Two electrons in an elliptic quantum dot

Two electrons in a trap with frequencies 1 and 3 have the relative Hamiltonian H = p² + ¼[x² + 9y²] + λ/r on ℝ², in oscillator units, with λ = 9. E₁ ≤ E₂ ≤ … are its triplet levels that are even in x and odd in y.

Bounds, including ρ, are rounded outwards (lower ones down, upper ones up). Gaps come from the printed numbers.

At λ = 0, the levels (i + ½) + 3(j + ½), with i even and j odd, begin with 5 at (0, 1), 7 at (2, 1), 9 at (4, 1), 11 at (0, 3), 11 at (6, 1), 13 at (2, 3), 13 at (8, 1) and 15 at (4, 3). The tangent 9/r ≥ 13.5/2.65 − 4.5r²/2.65³ takes 0.96724 off each squared trap frequency, leaving modes 0.1810 and 2.8342. So E₁ ≥ 9.436 from 5.0943 + 0.5 × 0.1810 + 1.5 × 2.8342 and E₂ ≥ 9.798 from 5.0943 + 2.5 × 0.1810 + 1.5 × 2.8342.

Trial functions are rᵏ sin lθ exp(−0.425r²), with θ the angle from the x axis and |l| ≤ k ≤ D. H sends rᵏ to (l² − k²)rᵏ⁻² + λrᵏ⁻¹ + (1.7k + 1.7)rᵏ + (1.5275 − 2 cos²θ)rᵏ⁺², and between l = 1, 3 and 5, cos²θ has diagonal 1/4, 1/2, 1/2 and couplings 1/4 and 1/4.

Levels rise with λ, and if Eₙ₊₁ ≥ ρ, a state with mean η < ρ and variance σ² proves Eₙ ≥ η − σ²/(ρ − η). So start from E₈ ≥ 15, and raise λ while the Ritz value of E₇ (D = 28) stays under that.
λ | Ritz values just below η | η − σ²/(ρ − η) | from here on
3.75 | 10.69, 12.46, 13.50, 14.31 | 14.8872 − (7.1×10⁻⁵)/(15 − 14.8872) | E₇ ≥ 14.886
5.25 | 9.95, 11.39, 13.04, 14.29 | 14.8319 − 0.00072/(14.886 − 14.8319) | E₆ ≥ 14.818
6.25 | 9.07, 10.48, 11.86, 13.43 | 14.7583 − (3.3×10⁻⁵)/(14.818 − 14.7583) | E₅ ≥ 14.757
9 | 10.22, 11.76, 13.16 | 14.5364 − 0.00018/(14.757 − 14.5364) | E₄ ≥ 14.535

At λ = 9, take ρ = 14.535. On the lowest three Ritz vectors, each negative eigenvalue μ of H − ρ against (H − ρ)² gives one of Lehmann's lower bounds ρ + 1/μ, from E₃ down. E₁'s gap is relative to its Coulomb shift 5.22.
D | functions | E₃ | E₂ | E₁ | σ² for E₁ | gap | time
4 | 6 | [11.34, 16.50] | [2.41, 13.98] | ≤ 11.359 | 3.6 | – | 8 ms
6 | 12 | [12.05, 14.77] | [9.96, 12.80] | ≤ 10.630 | 2.3 | – | 8 ms
8 | 20 | [12.32, 13.96] | [10.37, 12.22] | [6.71, 10.35] | 1.1 | 70% | 10 ms
12 | 42 | [12.46, 13.31] | [11.33, 11.82] | [10.182, 10.224] | 0.10 | 0.80% | 20 ms
16 | 72 | [13.00, 13.17] | [11.740, 11.763] | [10.2165, 10.2176] | 0.0041 | 0.021% | 50 ms
24 | 156 | [13.15583, 13.15628] | [11.760239, 11.760261] | [10.21742122, 10.21742165] | 1.8×10⁻⁶ | 8.2×10⁻⁶% | 0.10 s
32 | 272 | [13.15625785, 13.15625811] | [11.760259003, 11.760259011] | [10.217421596, 10.217421597] | 3.5×10⁻¹⁰ | 1.9×10⁻⁸% | 0.23 s
Neither 7 nor 9.798 could have served as Temple's ρ for E₁. E₁'s trial state has weights 0.1994, 0.4791, 0.2376, 0.0670, 0.0140, 0.0024, 0.0004 in l = 1, 3, 5, 7, 9, 11, 13, and under 0.0001 in each other l.